Bounds on the magnetization curve of the mixed-spin (1/2, 1) Heisenberg antiferromagnet on a bond-depleted simple cubic lattice, J = (1, 1/3, 1, 1)

Spins 1/2 (A and C sites) and 1 (B sites) sit on an infinite simple cubic lattice with 1/12 of its bonds removed. Its 3D cell has four sites (A, B1, B2, C), and A(1,0,0) is A shifted by (1,0,0) cells. Each cell's eleven bonds form four symmetry classes:
class 1, J₁ = 1: A–A(1,0,0) (making chains)
class 2, J₂ = 1/3: B1–B1(1,0,0), B2–B2(1,0,0) (making chains)
class 3, J₃ = 1: A–B1, A–B1(0,0,−1), A–B2, A–B2(0,1,0) (making sheets)
class 4, J₄ = 1: B1–C, B1–C(0,1,0), B2–C, B2–C(0,0,−1) (making sheets)
H = Σ J Sᵢ·Sⱼ − h Σ Sᶻᵢ counts each bond once, with ħ = 1. Bound the ground-state energy per site e at every h ≥ 0, and the field h* at which all spins become polarized.

Decimal bounds and ranges are rounded outwards (lower ends down, upper ends up). Gaps and the trial energy's size come from the rounded bounds.

Let c₁, c₂, c₃, c₄ be the mean of ⟨S·S⟩ over each class, and m that of ⟨Sᶻ⟩, which by site letter is m = (1/4)m(A) + (1/2)m(B) + (1/4)m(C). Then e = (1/4)c₁ + (1/6)c₂ + c₃ + c₄ − hm. A piece with total spin T has Tᶻ ≤ T, so any rising line under its levels, plotted against T, is an operator inequality in Tᶻ. Averaged over the piece's symmetry copies, it holds for these means in any state. S₁, S₂, … are a piece's spins as listed, and a sum of spins shares its letter with its quantum number.

The bond A–A(1,0,0) has levels −3/4, 1/4 at T = 0, 1, so c₁ ≥ max[−3/4, 2m(A) − 3/4].
The bond B1–B1(1,0,0) has levels −2, −1, 1 at T = 0, 1, 2, so c₂ ≥ max[−2, 2m(B) − 2, 4m(B) − 3].
The bond A–B1 has levels −1, 1/2 at T = 1/2, 3/2, so c₃ ≥ max[−1, (3/2)m(A) + (3/2)m(B) − 7/4].
The bond C–B1 likewise gives c₄ ≥ max[−1, (3/2)m(B) + (3/2)m(C) − 7/4].
(a) On the square {A, C, B1, B2} (opposite corners first), K = S₁+S₂, L = S₃+S₄ and T = K+L give K·L = (1/2)T(T+1) − (1/2)L(L+1) − (1/2)K(K+1). Its lowest level for each T is −2, −3, −1, 2 at T = 0, 1, 2, 3, and Tᶻ averages to m(A) + 2m(B) + m(C). So
  2c₃ + 2c₄ ≥ max[−3, 2m(A) + 4m(B) + 2m(C) − 5, 3m(A) + 6m(B) + 3m(C) − 7].
(b) On the six-arm star {A, A(1,0,0), A(−1,0,0), B1, B2, B1(0,0,−1), B2(0,1,0)}, K = S₂+…+S₇ and T = S₁+K give S₁·K = (1/2)T(T+1) − (1/2)K(K+1) − 3/8. Its lowest level for each T is −1, −3/2, −2, −5/2, −3, 5/2 at T = 1/2, 3/2, 5/2, 7/2, 9/2, 11/2, and Tᶻ averages to 3m(A) + 4m(B). So
  2c₁ + 4c₃ ≥ max[−3, (33/2)m(A) + 22m(B) − 111/4].
(c) On the four-arm star {C, B1, B2, B1(0,−1,0), B2(0,0,1)}, K = S₂+S₃+S₄+S₅ and T = S₁+K give S₁·K = (1/2)T(T+1) − (1/2)K(K+1) − 3/8. Its lowest level for each T is −1, −3/2, −2, −5/2, 2 at T = 1/2, 3/2, 5/2, 7/2, 9/2, and Tᶻ averages to 4m(B) + m(C). So
  4c₄ ≥ max[−5/2, 18m(B) + (9/2)m(C) − 73/4].
(d) On the six-arm star {B1, A, C, A(0,0,1), C(0,1,0), B1(1,0,0), B1(−1,0,0)}, K = S₂+…+S₇ and T = S₁+K give S₁·K = (1/2)T(T+1) − (1/2)K(K+1) − 1. Its lowest level for each T is −2, −3, −4, −5, −1, 4 at T = 0, 1, 2, 3, 4, 5, and Tᶻ averages to 2m(A) + 3m(B) + 2m(C). So
  2c₂ + 2c₃ + 2c₄ ≥ max[−5, 8m(A) + 12m(B) + 8m(C) − 17, 10m(A) + 15m(B) + 10m(C) − 21].

Minimizing e under these, with c₁ ≤ 1/4, c₂ ≤ 1, c₃ ≤ 1/2, c₄ ≤ 1/2, |m(A)| ≤ 1/2, |m(B)| ≤ 1 and |m(C)| ≤ 1/2, gives a broken line:
h | optimal c₁, c₂, c₃, c₄ | optimal m(A), m(B), m(C) | e ≥
0 to 4/3 | 1/4, −1, −7/8, −5/8 | −1/4, 1/2, 1/4 | −77/48 − (1/4)h
4/3 to 13/3 | −7/20, −13/10, −23/40, −5/8 | 1/5, 7/20, 2/5 | −361/240 − (13/40)h
13/3 to 94/21 | −17/60, −41/30, −73/120, −21/40 | 7/30, 19/60, 1/2 | −1031/720 − (41/120)h
94/21 to 110/21 | −3/8, −1, −9/16, −1/4 | 3/16, 1/2, 1/2 | −103/96 − (27/64)h
110/21 to 148/21 | −13/28, −2/7, −29/56, 1/56 | 1/7, 19/28, 1/2 | −223/336 − (1/2)h
148/21 to 22/3 | −3/4, 2/3, −3/8, 3/8 | 0, 11/12, 1/2 | −11/144 − (7/12)h
22/3 to 8 | −3/4, 1, −1/4, 1/2 | 0, 1, 1/2 | 11/48 − (5/8)h
above 8 | 1/4, 1, 1/2, 1/2 | 1/2, 1, 1/2 | 59/48 − (3/4)h
As e is concave in h, and its slope is at least −3/4, only the corners need proof, each by a positive combination of the inequalities. For example:
  h = 0: e = (1/3)(c₃ + c₄) + (1/4)(c₁ + 2c₃) + (1/2)c₄ + (1/6)(c₂ + c₃ + c₄) ≥ −1/2 − 3/8 − 5/16 − 5/12 = −77/48
  h = 110/21: e = (11/42)(−m(C)) + (17/84)(c₁ − 2m(A)) + (1/6)(c₂ − 4m(B)) + (1/21)(2c₄ − 3m(B) − 3m(C)) + (19/21)(c₃ + c₄ − m(A) − 2m(B) − m(C)) + (1/21)(c₁ + 2c₃) ≥ −11/84 − 17/112 − 1/2 − 1/6 − 95/42 − 1/14 = −1103/336
  h = 8: e = (1/3)(−m(B)) + (1/2)(−m(C)) + (1/4)(c₁ − 2m(A)) + (1/6)(c₂ − 4m(B)) + (1/2)(2c₃ − 3m(A) − 3m(B)) + (1/2)(2c₄ − 3m(B) − 3m(C)) ≥ −1/3 − 1/4 − 3/16 − 1/2 − 7/4 − 7/4 = −229/48

Trial states give upper bounds. In the cone state the spins have azimuth 0° at A, 180° at B1, 180° at B2, 0° at C, advancing by 180°, 0° and 0° per cell along the axes, and one polar angle θ. So e ≤ −(59/48) sin²θ + (59/48) cos²θ − (3/4)h cos θ, which is least at cos θ = (9/59)h, up to 1.
State 1 has all spins up: c₁ = 1/4, c₂ = 1, c₃ = 1/2, c₄ = 1/2 and m = 3/4, so e ≤ 59/48 − (3/4)h.

The pieces are added one at a time below. Gaps are relative to 1.229, the size of the trial energy at h = 0. The last column is what the inequalities allow once e is at most the trial energy, before that is rounded.
h | e ≥ from bonds | with (a) | with (b) | with (c) | with (d) | e ≤ | gap | m over its saturated value
0 | −2.521 | −2.021 | −1.959 | −1.771 | −1.605 | −1.229 (cone) | 31% | ≤ 0.52
2 | −2.855 | −2.438 | −2.343 | −2.271 | −2.155 | −1.457 (cone) | 57% | ≤ 0.73
4 | −3.355 | −2.938 | −2.843 | −2.813 | −2.805 | −2.144 (cone) | 54% | 0.18 to 0.88
6 | −3.855 | −3.688 | −3.664 | −3.664 | −3.664 | −3.288 (cone) | 31% | 0.38 to 0.99

Above h = 8 the lower bound equals the polarized state's energy, so h* ≤ 8. The cone is lower than that state up to h = 59/9. Small tilts εu, with u = 3, −1, −1, 1 on A, B1, B2, C and reversed with each step along the first axis, do better. As Σ(uᵢ − uⱼ)² is 36, 8, 64 and 16 by class, they change a cell's energy by ε²/2 times hΣSᵢuᵢ² − ΣJSᵢSⱼ(uᵢ − uⱼ)² = 7h − 155/3, which is negative for h < 155/21. So 7.380 ≤ h* ≤ 8.000.